Bose–Hubbard model on the simple orthorhombic lattice at filling 2

Each site of the infinite simple orthorhombic lattice holds any number of bosons, n = b†b. A site has 2 a-axis bonds, 2 b-axis bonds and 2 c-axis bonds.
H = −Σ_a-axis K_ij − 2 Σ_b-axis K_ij − 2 Σ_c-axis K_ij + Σ u_i, with K_ij = b_i†b_j + h.c. and u = 15n(n − 1).
Bound e, the lowest energy per site at mean density ⟨n⟩ = 2.

Bounds and percentage ranges are rounded outwards (lower ends down, upper ends up). Gaps and other percentages come from the printed numbers.

Anderson's bound writes H as a sum of overlapping cluster Hamiltonians h, each at least its lowest level. A chemical potential handles the density: replacing u by v = u − 30n shifts e by −60. Each h conserves N = Σ n, so small N can be diagonalized (levels at or near the minimum are rounded down, to certified floors). For the tail of large N, h is bounded by a sum of one-site floors, since ±K_ij ≤ n_i + n_j.
An a-axis bond has h = −K₁₂ + 0.1(v₁ + v₂). On |2, 2⟩, |3, 1⟩, |4, 0⟩ (symmetrized) it is [−6, −2√3, 0; −2√3, −3, −2; 0, −2, 6]. For N = 0…4 the lowest levels are 0, −4, −7, −8.359, −8.3611. For whole n the floor is 1.5n² − 5.5n ≥ 2n − 9 on each end, so h ≥ 2N − 18, which is at least −8 from N = 5 on.
A b-axis bond has 2 times the h of an a-axis bond.
A c-axis bond has 2 times the h of an a-axis bond.
So e ≥ 60 − 8.3611 − 16.7222 − 16.7222 ≥ 18.194.

For the star of bonds around a site, let h be 0.56u − 22.3n at the centre, plus the mean of 0.08u − 2.6n − K over its 2 a-axis neighbours, plus the mean of 0.18u − 6.4n − 2K over its 2 b-axis neighbours, plus the mean of 0.18u − 6.4n − 2K over its 2 c-axis neighbours. For N = 0…16 the lowest levels are 0, −22.53, −29.935, −34.604, −38.642, −42.162, −45.132, −47.448, −49.329, −50.892, −52.153, −53.089, −53.7, −53.9995, −53.986, −53.644, −52.976, and none is below −51.992 from there to N = 22. For whole n the floor is 8.4n² − 35.7n ≥ 3n − 43.8 on the centre, 0.6n² − 2.4n ≥ 3n − 12 on each of 2 tips, 1.35n² − 5.55n ≥ 3n − 13.5 on each of 2 tips and 1.35n² − 5.55n ≥ 3n − 13.5 on each of 2 tips, so h ≥ 3N − 121.8, which is at least −52.8 from N = 23 on. The stars add up to H with u replaced by u − 37.7n, so e ≥ 75.4 − 53.9995 ≥ 21.400.

Trial states bound e from above. The best Gutzwiller product of one-site states that was found has probabilities P(0), P(1), … ≈ 0.006, 0.206, 0.584, 0.190, 0.014, <0.001, … with |⟨b⟩| = 1.21. From its unrounded amplitudes, on-site energy 37.169 and hopping −14.627 give e ≤ 22.542. Products of clusters of 2 sites, holding 1/2 of the c-axis bonds, give 22.469. Those of 4 sites, holding 1/2 of the b-axis bonds and 1/2 of the c-axis bonds, give 22.390.

In the table, a cluster's bonds first have equal weights within a class, each with its share of its ends. Then each u, n and bond gets its own weight. The chemical potential is optimized for every entry. Sectors up to the listed N are certified one by one, on symmetric states, which hold the lowest level by Perron–Frobenius. Gaps from the reweighted bounds to 22.390 are relative to T = 14.7, the size of the hopping energy in the cluster product.
clusters | sites | N ≤ | states in the largest sector | e ≥ (equal) | e ≥ (reweighted) | gap | seconds
bonds | 2, 2, 2 | 24 | 13 | 18.194 | 18.194 | 29% | 0.2
4-rings | 4, 4, 4 | 12 | 119 | 20.312 | 20.387 | 14% | 0.4
stars | 7 | 24 | 100828 | 21.384 | 21.423 | 6.6% | 130

Once averaged over the lattice's symmetries, a state has the same ⟨n⟩, ⟨u⟩ and ⟨K⟩ throughout each class, and reweighting exploits that. The optimum of the equally weighted stars has these uncertified averages:
part | averages | its best share of the class's u or K
α: 1 site of degree 6 | ⟨n⟩ = 2.00, ⟨u⟩ = 37.02 | 0.57
β: 2 sites of degree 1 | ⟨n⟩ = 2.00, ⟨u⟩ = 35.53 | 0.08
γ: 2 sites of degree 1 | ⟨n⟩ = 2.00, ⟨u⟩ = 36.30 | 0.17
δ: 2 sites of degree 1 | ⟨n⟩ = 2.00, ⟨u⟩ = 36.30 | 0.18
2 a-axis bonds α–β | ⟨K⟩ = 2.92 | 1.00
2 b-axis bonds α–γ | ⟨K⟩ = 3.07 | 1.00
2 c-axis bonds α–δ | ⟨K⟩ = 3.07 | 1.00
After reweighting, ⟨u⟩ = 36.63 on sites, ⟨K⟩ = 2.97 on a-axis bonds, ⟨K⟩ = 3.06 on b-axis bonds and ⟨K⟩ = 3.06 on c-axis bonds. Leaving the weights of n or of u unoptimized gives 21.396 or 21.384. With all weights free, also making equivalent sites agree on every P(n) up to n = 5 is inconclusive, as that search ended with a weaker bound. At the reweighted optimum (21.423) the 7-site cluster has N = 14, and P(n) ≈ 0.005, 0.194, 0.607, 0.183, 0.011, <0.001, … on a site of degree 6, against 0.006, 0.204, 0.588, 0.189, 0.013, <0.001, … in the cluster product. Thus 21.423 ≤ e ≤ 22.390, and the Gutzwiller bound is too high by 1.0% to 7.7% of T.

With the hopping scaled by s, using reweighted 4-rings:
s | e ≥ | Gutzwiller e ≤ | its largest |⟨b⟩|
1/4 | 29.349 | 30.000 | 0
1/2 | 27.291 | 28.874 | 0.97
3/4 | 24.127 | 26.012 | 1.14
5/4 | 16.346 | 18.752 | 1.25
3/2 | 12.123 | 14.756 | 1.28
2 | 3.335 | 6.357 | 1.31
As e is concave in s, the true hopping energy at s = 1 is at least (3.335 − 22.39)/1 = −19.055 and at most (22.39 − 27.291)/0.5 = −9.802.